Positive kernels for the spin-1 chain with Ising couplings 1/r², a transverse field, single-ion anisotropy and short-range Ising bonds

Each site n ∈ ℤ has a spin Sₙ of length 1 (ħ = 1), and

H = Σₙ Σᵣ J(r) SˣₙSˣₙ₊ᵣ + Σₙ [−1.5 Sᶻₙ + 0.5 [(Sᶻₙ)² + SˣₙSˣₙ₊₁]],

with J(r) = 1/r² for every r ≥ 1. Bound the ground-state energy per site, e, with no cut-off on the range.

Bounds are rounded outwards (lower ones down, upper ones up), and each term of a lower bound is rounded down. Gaps and percentages come from the printed numbers.

For a block of ℓ adjacent spins with total spin T, let Q(ℓ) = (Tˣ)² ≥ 0. Summed over positions, it holds each pair at distance r < ℓ with weight 2(ℓ − r), and each (Sˣₙ)² with weight ℓ. Since J = 1, 1/4, 1/9, 1/16, 1/25, 1/36, … is convex, the numbers a(ℓ) = [J(ℓ − 1) − 2J(ℓ) + J(ℓ + 1)]/2 are positive: a(4) = 47/3600, a(5) = 37/7200, a(6) ≈ 0.00243, a(7) ≈ 0.00129, …. Per site, the sum of a(ℓ)Q(ℓ) over ℓ ≥ 4 is ½G(0) (Sˣₙ)² + Σᵣ G(r) SˣₙSˣₙ₊ᵣ, where G equals J for r ≥ 3 and continues inwards along a straight line, G(2) = 23/144, G(1) = 5/24 and G(0) = 37/144. G is called a positive kernel because this operator is nonnegative.

Taking that operator out of H leaves J − G = 19/24 at r = 1 and 13/144 at r = 2, the short-range terms, and the self-energy −(37/288) (Sˣₙ)². This is the sum of the translates of

K = (31/48) (Sˣ₁Sˣ₂ + Sˣ₂Sˣ₃) + (13/144) Sˣ₁Sˣ₃ − (1/2) (Sᶻ₁ + Sᶻ₂ + Sᶻ₃) + (1/6) [(Sᶻ₁)² + (Sᶻ₂)² + (Sᶻ₃)²] − (37/864) [(Sˣ₁)² + (Sˣ₂)² + (Sˣ₃)²],

and so at least K's lowest level per site. The sectors of K begin at −1.49741 for even parity of the number of steps down from all spins up and −1.478 for odd. So e ≥ −1.4975.

A matrix-product state of bond dimension 24, with blocks of over 49 spins bounded piecewise by Cauchy–Schwarz, gives e ≤ −1.4424. It has ⟨Q(4)⟩ = 0.42, ⟨Q(5)⟩ = 1.27, ⟨Q(6)⟩ = 0.61, ⟨Q(7)⟩ = 1.46 and ⟨Q(12)⟩ = 1.20. Its Σ a(ℓ)⟨Q(ℓ)⟩ over 4 ≤ ℓ ≤ 49 is 0.019, which is 34% of the gap from −1.4424 down to −1.4975.

Using only blocks with ℓ ≥ 6 gives G(0), …, G(4) ≈ 0.1011, 0.0889, 0.0767, 0.0644, 0.0522, so J − G ≈ 0.9111, 0.1733, 0.0467, 0.0103. Sharing each remaining term unevenly among its copies on five spins gives

K = 0.2 Sˣ₁Sˣ₂ + 0.51 Sˣ₂Sˣ₃ + 0.5111 Sˣ₃Sˣ₄ + 0.19 Sˣ₄Sˣ₅ + 0.06 Sˣ₁Sˣ₃ + 0.0533 Sˣ₂Sˣ₄ + 0.06 Sˣ₃Sˣ₅ + 0.02335 Sˣ₁Sˣ₄ + 0.02335 Sˣ₂Sˣ₅ + 0.0103 Sˣ₁Sˣ₅ − 0.01 Sᶻ₁ − 0.44 Sᶻ₂ − 0.62 Sᶻ₃ − 0.43 Sᶻ₄ − 0.01 (Sᶻ₁)² + 0.15 (Sᶻ₂)² + 0.23 (Sᶻ₃)² + 0.14 (Sᶻ₄)² − 0.01 (Sᶻ₅)² + 0.11 (Sˣ₁)² − 0.06 (Sˣ₂)² − 0.1506 (Sˣ₃)² − 0.06 (Sˣ₄)² + 0.11 (Sˣ₅)².

The sectors of K begin at −1.45115 for even parity and −1.45084 for odd. So e ≥ −1.4512 − 0.0003 (rounding of the couplings) = −1.4515.

Below, couplings that fit in a cluster are bounded by minimizing over density matrices with equal left and right marginals. The longer ones are each set to their least value, −J(r), or absorbed in a kernel that equals J at those distances. It is the straight line, or an optimized one that may hold any squares of weighted sums of 25 adjacent spins. A gap is the distance to −1.4424 as a fraction of that bound's depth below the infinite-temperature energy of 1/3.

spins | ΣJ beyond the cluster | bond by bond | gap | straight line | gap | optimized | gap | its time
3 | 0.39 | −1.792 | 20% | −1.471 | 1.6% | −1.461 | 1.0% | 0.2 s
4 | 0.28 | −1.760 | 18% | −1.460 | 0.99% | −1.4520 | 0.54% | 0.3 s
5 | 0.22 | −1.647 | 12% | −1.4506 | 0.46% | −1.4470 | 0.26% | 4 s

Altogether −1.4470 ≤ e ≤ −1.4424. The lower bound comes from the table's optimized entry for five spins, by a separate certificate that is not printed. On five spins the optimized kernel leaves a gap of 0.0046, 44 times smaller than the 0.2046 from bounding far bonds one by one. The kernels there, and the uncertified means of SˣₙSˣₙ₊ᵣ, are:

r | J | straight-line G | optimized G | mean with the optimized G | in the trial state
0 | – | 0.101 | 0.066 | – | –
1 | 1.0 | 0.089 | 0.047 | −0.753 | −0.761
2 | 0.25 | 0.077 | 0.037 | 0.743 | 0.751
3 | 0.11 | 0.064 | 0.033 | −0.743 | −0.751
4 | 0.063 | 0.052 | 0.034 | 0.753 | 0.750